The As–S midpoint density in AsS⁺ from energy bounds alone

AsS⁺ has a bond of 1.95 Å, with z pointing from As to S. Ĥ is the Coulomb Hamiltonian of 10 electrons (38 more are frozen) in 8 orbitals: 10σ² 11σ² 12σ² 5π⁴ of Hartree–Fock (RHF) in cc-pVTZ, and the 3 virtual combinations closest to the STO-3G space. Its rounded integrals define a finite-basis problem, not the continuum one. Energies are in mEh, with totals counted from E(RHF) = −2631.510 Eh. The Fock levels are 10σ −1265 (64% on S), 11σ −944 (57% on As), 12σ −708 (53% on As), 5π −670 (67% on S), 6π −213 (67% on As) and 13σ 93 (54% on As). Percentages are uncertified weights of orbitals on atoms and, below, of vectors in excitations i → a of the RHF determinant (only the largest are listed).

ψ is the lowest of 328 ¹A₁ states (in C₂v), and A is the As–S midpoint density, the density of all electrons halfway between those nuclei (in a₀⁻³). Operators are projected on these states. Enclose ⟨A⟩ in ψ from the concavity of the lowest energy of Ĥ + λA, using a sharp floor under the second level and these trial states, found anew at each λ in fixed orbitals: configuration interaction truncated by excitation rank. Bounds are rounded outwards. Widths are taken from the printed bounds; other table entries, intermediate steps and diagnostics use unrounded values.

As exceptions, the worked example's bounds on ⟨A⟩, its δ, each λ* and ratios quoted in the text come from the printed numbers. The Ritz bound U is rounded up, and Temple's L down.

Shell by shell, RHF gives 0.00811 (frozen electrons) + 2×0.04513 (10σ) + 2×0.00473 (11σ) + 2×0.03608 (12σ) ≈ 0.1800. A's spectrum lies between A₋ = 0.008 and A₊ = 0.181. With ψ as a trial state, the lowest ¹A₁ level of Ĥ + λ(A − 0.18) obeys E₀(λ) ≤ E₀(0) + λ(⟨A⟩ − 0.18). So ⟨A⟩ is enclosed by a Ritz bound U ≥ E₀(0) and Temple's L = E − σ²/(β − E) ≤ E₀(±λ), where E and σ are a trial state's mean energy and spread. β is the second level (at λ = 0, 91% 5π → 6π) rounded down, and is proved by an untimed Cholesky factorization after lifting the lowest state. λ is in mEh per a₀⁻³.

CISDTQ (251 functions) has U = −92.00. At λ = 2000, L = −97.528 − 43.565²/(95 + 97.528) ≈ −107.39, so ⟨A⟩ ≥ 0.18 + (−107.39 + 92.00)/2000 ≈ 0.1723. At λ = −10000, L = −82.827 − 28.947²/(106 + 82.827) ≈ −87.27, so ⟨A⟩ ≤ 0.18 + (−92.00 + 87.27)/10000 ≈ 0.1796.
λ | E | σ | β | L | ⟨A⟩
−20000 | −82.72 | 25.3 | 105 | −86.14 | ≤ 0.1798
−10000 | −82.83 | 28.9 | 106 | −87.27 | ≤ 0.1796
−5000 | −85.24 | 32.4 | 105 | −90.78 | ≤ 0.1798
−2000 | −88.46 | 35.8 | 102 | −95.19 | ≤ 0.1816
0 | −92.00 | 39.0 | 100 | −99.92 | –
500 | −93.15 | 40.0 | 99 | −101.47 | ≥ 0.1610
1000 | −94.44 | 41.1 | 97 | −103.25 | ≥ 0.1687
2000 | −97.53 | 43.6 | 95 | −107.39 | ≥ 0.1723
5000 | −175.95 | 24.9 | −156 | −206.91 | ≥ 0.1570
10000 | −894.41 | 27.7 | −875 | −933.91 | ≥ 0.0958

Summed over excited states, the uncertified curvature −E₀″(0) is χ = 2×0.00269²/297 (53% 5π → 6π) + 2×0.00332²/601 (61% 12σ → 13σ) + 2×0.00491²/1128 (23% 12σ² → 13σ²) + 2×0.00446²/1147 (33% 11σ 5π² → 6π² 13σ) + … ≈ 5.01×10⁻⁷. If the uncertainty δ = U − L(0) = 7.92 and χ stayed constant, ±λ would give a width of 2δ/λ + χλ, which is least, 0.0056, at λ* = √(15.84/(5.01×10⁻⁷)) ≈ 5600. Of the actual 0.0073, rounding aside, about 68% comes from the errors of L, 27% from curvature and the rest from the error of U.

For each trial space, trying round λ in a range set by λ*, the excitation gap and A's spread, and with the width in units of 0.00226, the distance from RHF's 0.18000 to the uncertified true 0.17774:
trial | dimension | ms each | δ | λ* | best λ tried | lower | upper | width
RHF | 1 | <0.1 | 990 | 63000 | 2000, −20000 | A₋ | A₊ | 77
CISD | 44 | 0.5 | 90 | 19000 | 2000, −20000 | 0.128 | A₊ | 23
CISDT | 127 | 0.8 | 51 | 14000 | 2000, −20000 | 0.150 | A₊ | 14
CISDTQ | 251 | 3 | 7.9 | 5600 | 2000, −10000 | 0.1723 | 0.1796 | 3.2
CISDTQ5 | 309 | 5 | 0.53 | 1500 | 1000, −2000 | 0.1769 | 0.1785 | 0.71

From CISDTQ to CISDTQ5, δ shrinks 15-fold and the width 4.6-fold. The RHF value, 0.180001, is first excluded by CISDTQ, and CISDTQ5 proves that correlation in this space lowers ⟨A⟩ by 0.0015 to 0.0032 a₀⁻³. Of the uncertified shift, −0.00226, changes of occupation (chiefly 11σ −0.016, 12σ −0.031, 5π −0.154, 6π +0.174 and 13σ +0.034) supply −0.00149. The other −0.00077 is off-diagonal, A_pq times the density matrix, with its largest terms from 10σ–12σ (2×0.0404×(−0.00623) ≈ −0.00050), 12σ–13σ (2×0.00304×(−0.0469) ≈ −0.00029) and 11σ–12σ (2×0.0131×0.00513 ≈ 0.00013).

Varying As–S, with new orbitals but λ kept near its best value above, CISDTQ5 gives:
As–S | RHF value | β − U | δ | λ | lower | upper
1.70 Å | 0.2659 | 266 | 0.18 | ±1000 | 0.26417 | 0.26489
1.95 Å | 0.18 | 193 | 0.53 | 1000, −2000 | 0.1769 | 0.1785
2.30 Å | 0.1054 | 121 | 1.6 | ±2000 | 0.0996 | 0.1031
2.60 Å | 0.0678 | 81 | 3.6 | 2000, −5000 | 0.0591 | 0.0643
3.10 Å | 0.026 | 31 | 2.1 | ±5000 | 0.0211 | 0.0238

So ⟨A⟩ falls at each step from 1.70 Å to 3.10 Å.